A moment hierarchy for spins 5/2 on a truncated dodecahedron

All 60 sites have spin s = 5/2. H = Σ J Sᵢ·Sⱼ over 90 bonds:
J = 1 on the path 1–2–…–60, 1–3, 1–60, 2–50, 4–6, 5–26, 7–9, 8–47, 10–12, 11–23, 13–15, 14–44, 16–18, 17–38, 19–21, 20–32, 22–24, 25–27, 28–30, 29–59, 31–33, 34–36, 35–56, 37–39, 40–42, 41–53, 43–45, 46–48, 49–51, 52–54, 55–57, 58–60
It has 4.9×10⁴⁶ states and 120 site symmetries. Enclose its ground-state energy E₀.

Bounds are rounded outwards (lower ones down, upper ones up). Gaps and percentages come from the printed bounds.

Luttinger–Tisza. The matrix J has det(x − J) = x¹⁰(x + 2)¹¹(x − 3)(x² − x − 4)⁵(x² − x − 3)⁴(x² − x − 1)⁴(x⁴ − 2x³ − 5x² + 6x + 4)³. Its lowest eigenvalue is −2 (11-fold), so J + μ ⪰ 0 for μ = 2. Then H + ½Σ μSᵢ² is a sum of squares, and E₀ ≥ −½Σ μ s(s+1) = −½(60×2×8.75) ≥ −525.00. With s² instead, unentangled states have ⟨H⟩ ≥ −375.00.

Or split H into solvable pieces and their symmetry images, and add up the minima. S(A) sums the spins on the sites A:
  0.5 S(1,2,3)² ≥ 0.5×(1/2)×(3/2) = 0.375 [20 images]
  S₁·S₆₀ ≥ −(5/2)×(5/2 + 1) = −8.75 [30 images]
Subtract the squares' s(s+1) terms, 30×8.75 = 262.5. So E₀ ≥ 20×0.375 − 30×8.75 − 262.5 = −517.5. Luttinger–Tisza's optimum would make 0.5 S(1,2,3)² ≈ 0.00, below its minimum.

Matrix-product states of spin 1 keeping 10, 30, 100 and 300 multiplets (680 s) certify E₀ ≤ −376.29, −402.41, −415.09 and −421.96. From below, minimize ⟨H⟩ over moments that obey ⟨O†O⟩ ≥ 0 for O in a growing span of operators, and two commutator conditions that any ground state meets. Quadratics are Sᵢ·Sⱼ, Sᵢ×Sⱼ and the symmetric traceless tensors SᵢᵃSⱼᵇ (also with i = j). Gaps are relative to the best trial energy, −421.96:
  the identity and the 60 spins, which is Luttinger–Tisza with the best μ (23 moments, <0.1 s): E₀ ≥ −525.00, gap 24%
  + quadratics on the 90 bonds (229 moments, 0.5 s): E₀ ≥ −449.55, gap 6.5%
  + quadratics on 210 pairs within distance 2 (742 moments, 4 s): E₀ ≥ −446.74, gap 5.9%
  + quadratics on 390 pairs within distance 3 (2092 moments, 24 s): E₀ ≥ −446.22, gap 5.7%
  + ⟨[H, Sᵢ·Sⱼ×Sₖ]⟩ = 0 on connected sites (2092 moments, 26 s): no gain at this precision
  + ⟨[O†, [H, O]]⟩ ≥ 0 on bonds (2092 moments, 28 s): E₀ ≥ −446.21, gap 5.7%
  + Sᵢ(Sⱼ·Sₖ) and Sᵢ·Sⱼ×Sₖ on connected sites (4306 moments, 110 s): E₀ ≥ −440.09, gap 4.3%
So −7.335 ≤ E₀/60 ≤ −7.032. Entanglement gains at least −375 + 421.96 = 46.96, and the enclosure's width, 18.13, is 39% of that.

The quadratics gain 78.78 in reaching −446.22. That bound falls to −450.06 (5% of the gain lost) without Sᵢ·Sⱼ, falls to −513.20 (85% of the gain lost) without Sᵢ×Sⱼ and barely changes without the tensors.

Uncertified mean ⟨Sᵢ·Sⱼ⟩ in the last relaxation (trial state in brackets), for 870 of the 1770 pairs:
  distance 1: −3.63 (−3.60) on 60 pairs like 1–2, −7.40 (−6.86) on 30 pairs like 1–60
  distance 2: 2.93 (2.73) on 120 pairs like 1–4
  distance 3: −1.95 (−0.08) on 60 pairs like 1–5, −0.77 (−2.34) on 60 pairs like 1–6, −2.83 (−2.45) on 60 pairs like 1–29
  distance 4: 0.72 (2.15) on 120 pairs like 1–7
  distance 5: 0.01 (−0.04) on 120 pairs like 1–8
  distance 6: 0.64 (1.80) on 120 pairs like 1–10
  distance 7: −0.49 (−0.60) on 120 pairs like 1–11
The pieces' gap of 23% arises as the trial state's unrounded correlations give 0.5 S(1,2,3)² ≈ 2.3 against 0.375 and S₁·S₆₀ ≈ −6.9 against −8.75.

With ⟨H⟩ at most the trial energy, quadratics and commutators certify that in any ground state ⟨Sᵢ·Sⱼ⟩, averaged over the 60 pairs like 1–2, is in [−3.95, −3.03], out of [−8.75, 6.25]. Likewise S(S+1) ≤ 600.7, so the total spin is at most 24.